Zero-point isotope shift between ⁶Li¹²C and ⁷Li¹²C

The ⁴Σ⁻ state of ⁶Li¹²C, not rotating and with electron spin ignored, is modelled in cm⁻¹ on the whole line by

H = −6.0586 d²/dx² + V, V = 22200y² − 1800y³ + 1700y⁴ − 400y⁵, y = 1 − e⁻ˣ < 1.

Here x = 1.2(r − 1.888) for a bond length r in Å, and the reduced mass 4.0067 u gives the kinetic coefficient K = 6.0586. V was fitted to CCSD(T)/def2-TZVPP energies from 1.53 to 2.57 Å (rms error 7 cm⁻¹ about its unrounded minimum) and made to keep a single well outside that range; the rounded numbers define H.

For ⁷Li¹²C (reduced mass 4.4274 u) V is the same and K = 5.4829. With E(K) the lowest eigenvalue, bound Δ = E(6.0586) − E(5.4829), and the rms spread of r in ⁶Li¹²C. All claims are about this model, not about experiment.

Bounds, including derived ones and any figure marked "at least", are rounded outwards (lower ones down, upper ones up). Percentages of Δ come from the printed bounds, and ⟨V⟩ is the printed upper bound less the kinetic energy.

Sturm's theorem gives V ≥ 21635y², a Morse curve, so at each K used below

E(K) ≥ √(21635K) − K/4.

This is 360.53 for ⁶Li¹²C and 343.04 for ⁷Li¹²C. The state exp(−px − be⁻ˣ) has kinetic energy Kp/2. For ⁶Li¹²C, p = 60.14 and b = 60.7 give 182.1821 and ⟨V⟩ ≈ 183.2478, so E ≤ 365.4299, with energy variance 12.95. For ⁷Li¹²C, p = 63.24 and b = 63.8 give 173.3693 and ⟨V⟩ ≈ 174.3263, so E ≤ 347.6956, with energy variance 11.06. From V ≥ 21600y², the next levels are at least 1071.6 and 1020. Temple's inequality subtracts 12.95/706.17 and 11.06/672.30, leaving the lower bounds 365.4114 and 347.6791.

Subtracting gives 12.8 ≤ Δ ≤ 22.4 with the Morse bound. But H is linear in K, so E(K) is concave, and the slope Δ/0.5757 lies between those of chords reaching a distance h further out on either side, to fictitious masses. Errors in E are then multiplied by 0.5757/h, while curvature costs more as h grows. With h = 3, the Morse formula gives E(9.0586) ≥ 440.43 and E(2.4829) ≥ 231.14, so

(440.43 − 365.4299)/3 ≤ Δ/0.5757 ≤ (347.6956 − 231.14)/3, or 14.3 ≤ Δ ≤ 22.4.

The table repeats this with three grades of bound on E, each also calculated at the fictitious masses. The last multiplies the trial state by a sextic in y (6 ms per mass), which gives [365.4242103, 365.4242104] and [347.6905110, 347.6905111] for the two real ones.

Δ from | Morse | Temple | Temple, 7 functions
subtraction | [12.8, 22.4] | [17.715, 17.751] | [17.7336992, 17.7336994]
h = 3 | [14.3, 22.4] | [15.5, 21.8] | [15.5, 21.8]
h = 0.8 | [12.9, 22.1] | [16.7, 19.0] | [16.7, 19.0]
h = 0.2 | [2, 32] | [17.1, 18.5] | [17.1, 18.4]
h = 0.05 | [−40, 72] | [17.0, 18.5] | [17.26, 18.24]
h = 0.01 | [−266, 286] | [16.2, 19.2] | [17.29, 18.20]

With the Morse bound, chords at h = 3 narrow the width from 54% of Δ to 46%. With Temple's, subtraction (0.20% of Δ) beats the best chords (7.9%, at h = 0.2). With 7 functions, subtraction (1.1×10⁻⁶% of Δ) beats the best chords (5.1%, at h = 0.01). The table's best ends give 17.7336992 ≤ Δ ≤ 17.7336994 cm⁻¹. The harmonic rule √22200·(√6.0586 − √5.4829) = 17.8592 is too high by at least 0.12; less the Morse term 0.5757/4 it is 17.7153, too low by at least 0.018.

The slope dE/dK is ⟨−d²/dx²⟩. Chords to K = 6.0586 ± 0.006, with 11 functions, put it between 30.0408 and 30.0559, so Heisenberg's inequality gives Var x ≥ 1/(4·30.0559). In the other direction, the sum rule Σₙ(Eₙ − E₀)|x₀ₙ|² = 6.0586 gives Var x ≤ 6.0586/(E₁ − E₀). From V ≥ 21600y², E₂ ≥ 1770, and Lehmann's method with 10 functions proves E₁ − E₀ ≥ 721.126. Dividing by the scale 1.2 Å⁻¹, the rms spread of r in ⁶Li¹²C lies in [7.600, 7.639] pm. A grid solution has 7.620 pm, with 0.98% of the sum rule beyond n = 1 (both uncertified). The harmonic value 7.5737 pm is too low by at least 0.026 pm.

Gaps and ratios use the printed bounds unless stated. Intermediate decimals and uncertified values are each rounded from full precision.